Two-photon Rabi model with a Kerr term: fifth level of a sector

A doublet (σz = ±1, σ₊ = σ₋† = |↑⟩⟨↓|) couples to an untruncated oscillator a. In units of a's quantum,
H = a†a + 1.5σz + 0.05a†²a² + 0.2(a² + a†²)(σ₊ + σ₋).
Enclose the fifth-lowest eigenvalue E among the states that H connects to |1,↓⟩ (one quantum).

Bounds are rounded outwards (lower ones down, upper ones up). Gaps come from the printed numbers.

a²σ₊ annihilates |1,↓⟩, and a†²σ₊ and a†²σ₋ alternately generate |1,↓⟩, |3,↑⟩, |5,↓⟩, |7,↑⟩, |9,↓⟩, …. In this chain d(n) = ⟨n|H|n⟩ and β(n) = ⟨n−1|H|n⟩², counting sites from 0.
|4j+1,↓⟩: d(2j) = (4j+1) − 1.5 + 0.05(4j+1)(4j) = 0.8j² + 4.2j − 0.5, β(2j) = 0.04(4j+1)(4j).
|4j+3,↑⟩: d(2j+1) = (4j+3) + 1.5 + 0.05(4j+3)(4j+2) = 0.8j² + 5j + 4.8, β(2j+1) = 0.04(4j+3)(4j+2).
Thus d = −0.5, 4.8, 4.5, 10.6, 11.1, 18, 19.3, 27, … and β = 0, 0.24, 0.8, 1.68, 2.88, 4.4, 6.24, 8.4, ….

For any weight q > 0, a link can lower the energy by at most qψ(n)² + (β/q)ψ(n−1)², by a completed square. So H ≥ diag R, with R(n) = d(n) − q(n) − β(n+1)/q(n+1) and q(0) = 0. For the tail, q(2j) = 0.4(4j+1) and q(2j+1) = 0.4(4j+3) give, for n ≥ 1,
R(2j) = 0.8j² + 4.2j − 0.5 − 0.4(4j+1) − 0.1(4j+2) = 0.8j² + 2.2j − 1.1,
R(2j+1) = 0.8j² + 5j + 4.8 − 0.4(4j+3) − 0.1(4j+4) = 0.8j² + 3j + 3.2.
Beyond site 8, R(n) ≥ R(9) = 28 ≥ x = 12.228, so there the pivots of H − x, eliminated inwards by p(n) = d(n) − x − β(n+1)/p(n+1), are at least q(n). From q(9) = 7.6, rounding down:
p(8): 16.872 − 13.68/7.6 → 15.072
p(7): 14.772 − 10.88/15.072 → 14.05
p(6): 7.072 − 8.4/14.05 → 6.474
p(5): 5.772 − 6.24/6.474 → 4.808
p(4): −1.128 − 4.4/4.808 → −2.044
p(3): −1.628 + 2.88/2.044 → −0.219
p(2): −7.728 + 1.68/0.219 → −0.057
p(1): −7.428 + 0.8/0.057 → 6.607
p(0): −12.728 − 0.24/6.607 → −12.765
With four negative pivots, Sylvester's law of inertia allows at most four levels below x, so E ≥ 12.228.

Cutting the chain after site 8 can only raise each level (Ritz). At x = 12.23, rounding up:
p(8): 16.87 → 16.87
p(7): 14.77 − 10.88/16.87 → 14.126
p(6): 7.07 − 8.4/14.126 → 6.476
p(5): 5.77 − 6.24/6.476 → 4.807
p(4): −1.13 − 4.4/4.807 → −2.045
p(3): −1.63 + 2.88/2.045 → −0.221
p(2): −7.73 + 1.68/0.221 → −0.128
p(1): −7.43 + 0.8/0.128 → −1.18
p(0): −12.73 + 0.24/1.18 → −12.526
Five are negative, so E < 12.23.

Likewise, with more digits and enough sites to converge, for levels 1 to 6:
level | uncoupled | lower | upper
1 | −0.5 | −0.5464 | −0.5463
2 | 4.5 | 3.6062 | 3.6063
3 | 4.8 | 5.4491 | 5.4492
4 | 10.6 | 9.0669 | 9.0670
5 | 11.1 | 12.2291 | 12.2292
6 | 18 | 16.1969 | 16.1970
Levels 2 and 3 stay at least 1.84 apart.

Levels 4 to 6 have the mean spacing D ≈ 3.57. Each row is a separate certificate, whose pivots keep more digits than the worked ones.
last site kept | lower (pivots) | upper (chain cut there) | gap/D | time
4 | 12.19 | 12.66 | 0.13 | 4 ms
5 | 12.211 | 12.289 | 0.022 | 4 ms
6 | 12.219 | 12.235 | 0.0045 | 4 ms
7 | 12.22869 | 12.22942 | 2.0e-4 | 5 ms
9 | 12.22913985 | 12.22914069 | 2.4e-7 | 4 ms
10 | 12.229140431 | 12.229140452 | 5.9e-9 | 4 ms

The uncertified eigenvector's largest weights are 53.5% on |7,↑⟩, 36.8% on |9,↓⟩ and 7.0% on |11,↑⟩, with ⟨a†a⟩ ≈ 8.05 and ⟨σz⟩ ≈ 0.211.